Sharing out the kinetic energy in H₈⁷⁺ as a hexagonal bipyramid

Nuclei 1–6 (charge 1) are at height z = 0, 2 from the z axis, at azimuths 0°, 60°, …, 300°; nucleus 7 (charge 1) is at (0,0,1.2); nucleus 8 (charge 1) is at (0,0,−1.2). They are held fixed. An electron in ℝ³, at distances r₁, …, r₈ from them, has H = −½Δ − 1/r₁ − … − 1/r₈ in atomic units. How well do fragments of fewer than 8 nuclei bound its ground energy E from below?

Bounds are rounded outwards (lower ones down, upper ones up). Gaps, and the percentages of them closed, come from the printed bounds.

The point group D₆h makes the sites within {1–6} and {7,8} equivalent. The distances are
site | to 1 | to 2 | to 3 | to 4 | to 5 | to 6 | to 7 | to 8
1 | 0 | 2 | 3.46 | 4 | 3.46 | 2 | 2.33 | 2.33
7 | 2.33 | 2.33 | 2.33 | 2.33 | 2.33 | 2.33 | 0 | 2.4

If H is an average of Hamiltonians with charges on fewer sites, E is at least the average of their ground energies, since H's ground state is a trial state for each of these fragments. If each fragment's weight is shared among its images under D₆h, it's enough to match the total charges 6 on {1–6} and 2 on {7,8}. Single atoms do best with charge 8 each and the weights 3/4 and 1/4, which gives E ≥ −32. For more sites, a search with linear programs picks weights, and charges in steps of 0.5. Beyond pairs it skips some sets of sites, favouring the most spread out. Pairs are certified in spheroidal coordinates, larger fragments by Birman–Schwinger.

With nearest-neighbour pairs:
−½Δ − 4/r₁ − 4/r₂ (sites 2 apart) ≥ −10.05, weight 1/2
−½Δ − 4/r₁ − 4/r₇ (sites 2.33 apart) ≥ −9.73, weight 1/2
The charges add up: (1/2)(8) + (1/2)(4) = 6 on {1–6}; (1/2)(4) = 2 on {7,8}. So E ≥ −(1/2)(10.05) − (1/2)(9.73) ≥ −9.89.

With all pairs:
−½Δ − 4/r₁ − 4/r₄ (sites 4 apart) ≥ −9.01, weight 3/4
−½Δ − 4/r₇ − 4/r₈ (sites 2.4 apart) ≥ −9.68, weight 1/4
The charges add up: (3/4)(8) = 6 on {1–6}; (1/4)(8) = 2 on {7,8}. So E ≥ −(3/4)(9.01) − (1/4)(9.68) ≥ −9.18.

With triples:
−½Δ − 2.5/r₁ − 2.5/r₃ − 2.5/r₅ (sites 3.46, 3.46, 3.46 apart) ≥ −4.63, weight 2/3
−½Δ − 3/r₁ − 3/r₇ − 3/r₈ (sites 2.33, 2.33, 2.4 apart) ≥ −7.21, weight 1/3
The charges add up: (2/3)(7.5) + (1/3)(3) = 6 on {1–6}; (1/3)(6) = 2 on {7,8}. So E ≥ −(2/3)(4.63) − (1/3)(7.21) ≥ −5.49.

With quadruples:
−½Δ − 2/r₁ − 2/r₂ − 2/r₄ − 2/r₅ (sites 2, 4, 3.46, 3.46, 4, 2 apart) ≥ −4.32, weight 1/11
−½Δ − 2/r₁ − 2/r₃ − 2/r₅ − 1.5/r₇ (sites 3.46, 3.46, 2.33, 3.46, 2.33, 2.33 apart) ≥ −4.02, weight 8/11
−½Δ − 2.5/r₁ − 2.5/r₄ − 2.5/r₇ − 2.5/r₈ (sites 4, 2.33, 2.33, 2.33, 2.33, 2.4 apart) ≥ −6.50, weight 2/11
The charges add up: (1/11)(8) + (8/11)(6) + (2/11)(5) = 6 on {1–6}; (8/11)(1.5) + (2/11)(5) = 2 on {7,8}. So E ≥ −(1/11)(4.32) − (8/11)(4.02) − (2/11)(6.50) ≥ −4.50.

All 8 nuclei together, with 20 Sturmian shells each, give −3.8901 ≤ E ≤ −3.8888 in 2.4 s. Gaps are measured from −3.8888.
fragments | site sets tried | lower | gap/(−E) | previous gap closed | added time
atoms | 2 | −32 | 723% | – | –
nearest-neighbour pairs | 2 | −9.89 | 154% | 79% | 0.2 s
all pairs | 5 | −9.18 | 136% | 12% | 0.3 s
triples | 5 | −5.49 | 41% | 70% | 11 s
quadruples | 7 | −4.50 | 16% | 62% | 18 s

By weight, the chosen pairs are 3.60 apart, against 2.68 over all 28 pairs. Searching again without one pair and its equivalents takes −9.18 to −9.37 for {7,8} and −9.29 for {1,4}. The pair bound lets each fragment choose its own state, with these uncertified moments:
state | ⟨−½Δ⟩ | ⟨1/r⟩ at 1–6 | ⟨1/r⟩ at 7,8
{1,4}, charges 4, 4 | 8.00 | 2.12 | –
{7,8}, charges 4, 4 | 7.93 | – | 2.20
all 8 | 0.57 | 0.505 | 0.719
On average they pay 7.98 of kinetic energy for 17.2 of attraction, where the real state pays 0.57 for 4.5.

The nuclei repel by at least 11.04, so the −9.89 from nearest-neighbour pairs, unlike the atoms' bound, puts this geometry above −0.5, the energy of hydrogen and 7 distant bare nuclei.